Bose–Bose mixture on the checkerboard lattice at filling 1/2 + 1/2

Each site of the infinite checkerboard lattice (a square lattice with both diagonals in every second square) holds any number of bosons a and b, with n = n_a + n_b. A site has 4 square bonds and 2 diagonal bonds.
H = −Σ_square K_ij − ½ Σ_diagonal K_ij + Σ u_i, with K_ij = a_i†a_j + ½b_i†b_j + h.c. and u = 6n_a(n_a − 1) + 6n_b(n_b − 1) + 6n_a n_b.
Bound e, the lowest energy per site at mean density ⟨n_a⟩ = 1/2 and ⟨n_b⟩ = 1/2.

Bounds and percentage ranges are rounded outwards (lower ends down, upper ends up). Gaps and other percentages come from the printed numbers.

Anderson's bound writes H as a sum of overlapping cluster Hamiltonians h, each at least its lowest level. A chemical potential handles the density: replacing u by v = u + 0.29n_a − 0.29n_b shifts e by 0. Each h conserves N = Σ n, so small N can be diagonalized (levels at or near the minimum are rounded down, to certified floors). For the tail of large N, h is bounded by a sum of one-site floors, since K_ij ≤ κ_i + κ_j with κ = n_a + ½n_b, and minimizing over the composition gives u ≥ (9/2)n² − 6n. Of the coefficients of n_a and n_b, the lower is used for n.
A square bond has h = −K₁₂ + 0.2(v₁ + v₂). On |a, b⟩, |ab, 0⟩ (symmetrized) it is [0, −3/2; −3/2, 1.2]. For N = 0…4 the lowest levels, with their (N_a, N_b), are 0, −0.942 (1, 0), −1.0164 (2, 0), −0.454 (2, 1), 0.875 (2, 2). For whole n the floor is 0.9n² − 2.142n ≥ 2n − 4.684 on each end, so h ≥ 2N − 9.368, which is at least 0.632 from N = 5 on.
A diagonal bond has 1/2 times the h of a square bond.
So e ≥ 2 × (−1.0164) − 0.5082 ≥ −2.541.

Trial states bound e from above. The best Gutzwiller product of one-site states that was found has probabilities P(0), P(1), … ≈ 0.188, 0.633, 0.171, 0.008, <0.001, … with |⟨a⟩| = 0.63 and |⟨b⟩| = 0.57. From its unrounded amplitudes, on-site energy 1.476 and hopping −2.793 give e ≤ −1.317. Products of clusters of 2 sites, holding 1/4 of the square bonds, give −1.334. Those of 3 sites, holding 1/3 of the square bonds and 1/3 of the diagonal bonds, give −1.345.

In the table, a cluster's bonds first have equal weights within a class, each with its share of its ends. Then each u, n_a, n_b and bond gets its own weight. The chemical potential is optimized for every entry. Sectors up to the listed N (lower for a row's smaller clusters) are certified one by one, on symmetric states, which hold the lowest level by Perron–Frobenius. A 4-clique is four mutually bonded sites. Gaps from the reweighted bounds to −1.345 are relative to T = 2.80, the size of the hopping energy in the cluster product.
clusters | sites | N ≤ | states in the largest sector | e ≥ (equal) | e ≥ (reweighted) | gap | seconds
bonds | 2, 2 | 18 | 50 | −2.539 | −2.539 | 43% | 1
pairs of adjacent bonds of one class | 3, 3 | 8 | 117 | −2.038 | −2.017 | 24% | 0.7
triangles | 3 | 8 | 117 | −2.007 | −2.005 | 24% | 0.4
4-rings + diagonal bonds | 4, 2 | 10 | 428 | −2.030 | −2.021 | 24% | 1
4-cliques | 4 | 10 | 428 | −1.865 | −1.865 | 19% | 0.6

At the optimum the 4-site cluster has N = 4, and P(n) ≈ 0.171, 0.662, 0.162, 0.005, <0.001, …, against 0.186, 0.636, 0.170, 0.008, <0.001, … in the cluster product. Thus −1.865 ≤ e ≤ −1.345, and the Gutzwiller bound is too high by 1.0% to 20% of T.

With the hopping scaled by s, using reweighted 4-cliques:
s | e ≥ | Gutzwiller e ≤
1/4 | −0.112 | 0.000
1/2 | −0.504 | −0.148
3/4 | −1.126 | −0.662
5/4 | −2.664 | −2.045
3/2 | −3.497 | −2.819
2 | −5.222 | −4.449
As e is concave in s, the true hopping energy at s = 1 is at least (−5.222 + 1.345)/1 = −3.877 and at most (−1.345 + 0.504)/0.5 = −1.682.